Temple and Lehmann bounds for the Haken exciton potential in the s wave

In the continuum in three dimensions, H = −½∇² + V(r) in atomic units, with V(r) = −(1 + 0.5(e^(−2r) + e^(−4r)))/r. Bound the lowest level E with ℓ = 0, using N-term polynomials in r times r e^(−1.5r) or in r² times r e^(−0.6r²) as reduced radial functions. Errors are relative to the binding energy.

Bounds are rounded outwards (lower ones down, upper ones up), and Temple's parameter ρ is rounded down. Errors and the gap come from the printed numbers.

Temple's bound, E ≥ ⟨H⟩ − σ²/(ρ − ⟨H⟩) with σ² = ⟨H²⟩ − ⟨H⟩², follows from (H − E)(H − ρ) ≥ 0. It needs a ρ above ⟨H⟩ and no higher than the rest of this sector's spectrum. Interval arithmetic shows V ≥ 0.1347 − 0.00255/sinh²(0.2r) − 0.254 coth(0.2r). That Eckart potential, a constant plus ½[s(s − 1)α²/sinh²(αr) − bα coth(αr)] with α = 0.2, s = 0.85 and b = 2.54, adds ½[−b²/(2n + 2s)² − α²(n + s)²] to that constant for n nodes. It therefore has its second level at 0.1347 + ½[−(2.54/3.7)² − 0.37²] ≈ −0.1694, so take ρ = −0.17. For reference, node counting gives −0.79015113 < E < −0.79015112. The tables give the N-term Ritz upper bound, that state's variance and Temple bound, and Lehmann's lower bound. Brackets give errors from the middle of the node count's interval.

For u = r e^(−1.5r), Hu/u = 0.5/r − 1.125 − 0.5e^(−2r)/r − 0.5e^(−4r)/r. ⟨1/r⟩ = 3/2 = 1.5, ⟨e^(−2r)/r⟩ = 0.54 and ⟨e^(−4r)/r⟩ = 27/98 ≈ 0.275510, so ⟨H⟩ ≈ −0.782755. The square is 0.25/r² − 1.125/r + 1.265625 − 0.5e^(−2r)/r² + 1.125e^(−2r)/r − 0.25e^(−4r)/r² + 1.125e^(−4r)/r + 0.5e^(−6r)/r² + 0.25e^(−8r)/r², so ⟨H²⟩ ≈ 1.125000 − 1.687500 + 1.265625 − 1.350000 + 0.607500 − 0.482143 + 0.309949 + 0.750000 + 0.306818 ≈ 0.84525 and σ² ≈ 0.23254. Temple subtracts 0.23254/0.61276 ≈ 0.3795.
With u normalized and ru added, the matrices of 1, H and H² are S ≈ [[1, 1], [1, 1.33333]], H ≈ [[−0.782755, −0.772359], [−0.772359, −0.581668]] and G ≈ [[0.845249, 1.19718], [1.19718, 2.3906]]. From the unrounded entries, Ritz's equation is λ² + 0.241873λ − 0.423703 ≈ 0. Lehmann's bound, the best Temple bound in the span, is the root below ρ of det(G − ρH − λ(H − ρS)), here λ² − 2.56697λ − 3.41353 ≈ 0.
N | Ritz | its σ² | its Temple bound | Lehmann
1 | −0.7827 (0.94%) | 0.233 | −1.163 (47%) | −1.163 (47%)
2 | −0.7830 (0.91%) | 0.216 | −1.136 (44%) | −0.967 (22%)
3 | −0.78878 (0.17%) | 0.07501 | −0.911 (15%) | −0.816 (3.3%)
4 | −0.78971 (0.056%) | 0.0316 | −0.841 (6.4%) | −0.801 (1.4%)
6 | −0.790106 (0.0057%) | 0.00510 | −0.7984 (1.0%) | −0.7915 (0.17%)
8 | −0.7901457 (0.00069%) | 0.000869 | −0.7916 (0.18%) | −0.79034 (0.024%)
At N = 8 (60 ms), the Ritz state's innermost 1% of probability carries 91% of σ², and its outermost 1% carries under 1%. The node count's ρ = −0.151 would take Lehmann's bound to −0.79031 (0.020%).

For u = r e^(−0.6r²), Hu/u = −1/r + 1.8 − 0.72r² − 0.5e^(−2r)/r − 0.5e^(−4r)/r. ⟨1/r⟩ = 0.4√30/√π ≈ 1.236077, ⟨r²⟩ = 5/4 = 1.25, ⟨e^(−2r)/r⟩ ≈ 0.3308477 and ⟨e^(−4r)/r⟩ ≈ 0.1346281, so ⟨H⟩ ≈ −0.568815. The square is 1/r² − 3.6/r + 3.24 + 1.44r − 2.592r² + 0.5184r⁴ + e^(−2r)/r² − 1.8e^(−2r)/r + 0.72r e^(−2r) + 1.25e^(−4r)/r² − 1.8e^(−4r)/r + 0.72r e^(−4r) + 0.5e^(−6r)/r² + 0.25e^(−8r)/r², so ⟨H²⟩ ≈ 2.400000 − 4.449879 + 3.240000 + 1.483293 − 3.240000 + 1.350000 + 1.086276 − 0.595526 + 0.092364 + 0.826087 − 0.242331 + 0.019598 + 0.233262 + 0.089562 ≈ 2.29271 and σ² ≈ 1.9692. Temple subtracts 1.9692/0.39882 ≈ 4.938.
Adding r²u gives S ≈ [[1, 1.25], [1.25, 2.60417]], H ≈ [[−0.568815, −0.732816], [−0.732816, −0.064711]] and G ≈ [[2.29271, 1.01824], [1.01824, 2.89175]]. From the unrounded entries, Ritz's equation is λ² − 0.274597λ − 0.480202 ≈ 0. Lehmann's is λ² + 1.45004λ − 13.1146 ≈ 0.
N | Ritz | its σ² | its Temple bound | Lehmann
1 | −0.5688 (28%) | 1.97 | −5.51 (597%) | −5.51 (597%)
2 | −0.569 (28%) | 1.914 | −5.37 (580%) | −4.42 (459%)
3 | −0.677 (14%) | 1.988 | −4.60 (482%) | −3.06 (287%)
4 | −0.681 (14%) | 2.12 | −4.83 (511%) | −2.77 (251%)
6 | −0.717 (9.3%) | 2.277 | −4.88 (518%) | −2.21 (180%)
8 | −0.735 (7.0%) | 2.37 | −4.93 (524%) | −1.90 (140%)
At N = 8 (1.2 s), the Ritz state's innermost 1% of probability carries 84% of σ², and its outermost 1% carries under 1%.

With ρ = −0.17, the tables give at best −0.79034 ≤ E ≤ −0.7901457, a gap of 0.025%.